The vorticity at which a superconducting disc nucleates in a non-uniform field

The linearized Ginzburg–Landau operator H = (−i∇ − A)² acts on the continuum disc r < 1, with ∂ψ/∂r = −½ψ at r = 1. The field is B = 4 − 8r², plus a line of 0.5 flux quanta at the centre, where ψ vanishes, so A_φ = 0.5/r + 2r − 2r³. Which angular factor e^(imφ) has the lowest level E, and what is E?

Bounds are rounded outwards (lower ones down, upper ones up). Gaps come from the printed numbers.

The enclosed flux is Φ = 0.5 + 2r² − 2r⁴ quanta, and sector m has the potential (m − Φ)²/r². Since 0.5 ≤ Φ ≤ 1, any m < 0 or m > 1 has a higher potential everywhere than the nearer of those two, and can't be lowest. Put x = r² and write the radial function as r^|m − 0.5| f(x). For f > 0 obeying the boundary conditions, a sector's lowest level lies within the range of Hf/f (Barta). When its numerator and denominator are expanded in x^j(1 − x)^(n − j), with n the larger degree, Hf/f is a weighted mean of the ratios of their coefficients. Numerical solutions suggest separating the sectors at 3.

m = 1: Hf = −4x f″ − 6f′ − (2 − 6x + 8x² − 4x³)f, with f′(1) = −½f(1).
  f = 7 − 4x + x², f′ = −4 + 2x,
  Hf/f = (10 + 30x − 82x² + 66x³ − 24x⁴ + 4x⁵)/(7 − 4x + x²).
The ratios are 10/7 ≈ 1.43, 80/31 ≈ 2.58, 138/55 ≈ 2.51, 100/49 ≈ 2.04, 32/22 ≈ 1.45, 4/4 ≈ 1.00, all below 3.

m = 0: Hf = −4x f″ − 6f′ + (2 + 2x − 8x² + 4x³)f, with f′(1) = −½f(1).
  f = 11 − 2x − x², f′ = −2 − 2x,
  Hf/f = (34 + 38x − 94x² + 58x³ − 4x⁵)/(11 − 2x − x²).
The ratios are 34/11 ≈ 3.09, 208/53 ≈ 3.92, 398/101 ≈ 3.94, 344/95 ≈ 3.62, 156/44 ≈ 3.55, 32/8 ≈ 4.00, all above 3.

So the ground state has m = 1. Polynomials fitted to flatten Hf/f about the numerical energies, checked exactly, for it and for m = 0, which lies about 1.84 higher:
degree | E ≥ | E ≤ | m = 0 level ≥ | ≤ | E's gap/splitting | seconds
3 | 1.66 | 2.05 | 3.55 | 3.88 | 0.21 | 0.01
4 | 1.848 | 1.899 | 3.708 | 3.730 | 0.028 | 0.01
6 | 1.87409 | 1.87498 | 3.71878 | 3.71924 | 4.8e-4 | 0.02
8 | 1.874534 | 1.874546 | 3.7190136 | 3.7190161 | 6.5e-6 | 0.03

The candidate sectors' lowest levels are about 3.719 (m = 0) and 1.875 (m = 1).

The lowest sector as B is scaled, with the flux line fixed:
factor | m | lower | upper
0.3 | 1 | 2.2188 | 2.2189
0.55 | 1 | 2.0577 | 2.0578
0.85 | 1 | 1.9203 | 1.9204
1 | 1 | 1.8745 | 1.8746
1.1 | 1 | 1.8525 | 1.8526
So E is lower at factor 0.55 than at 0.3, although the field is stronger.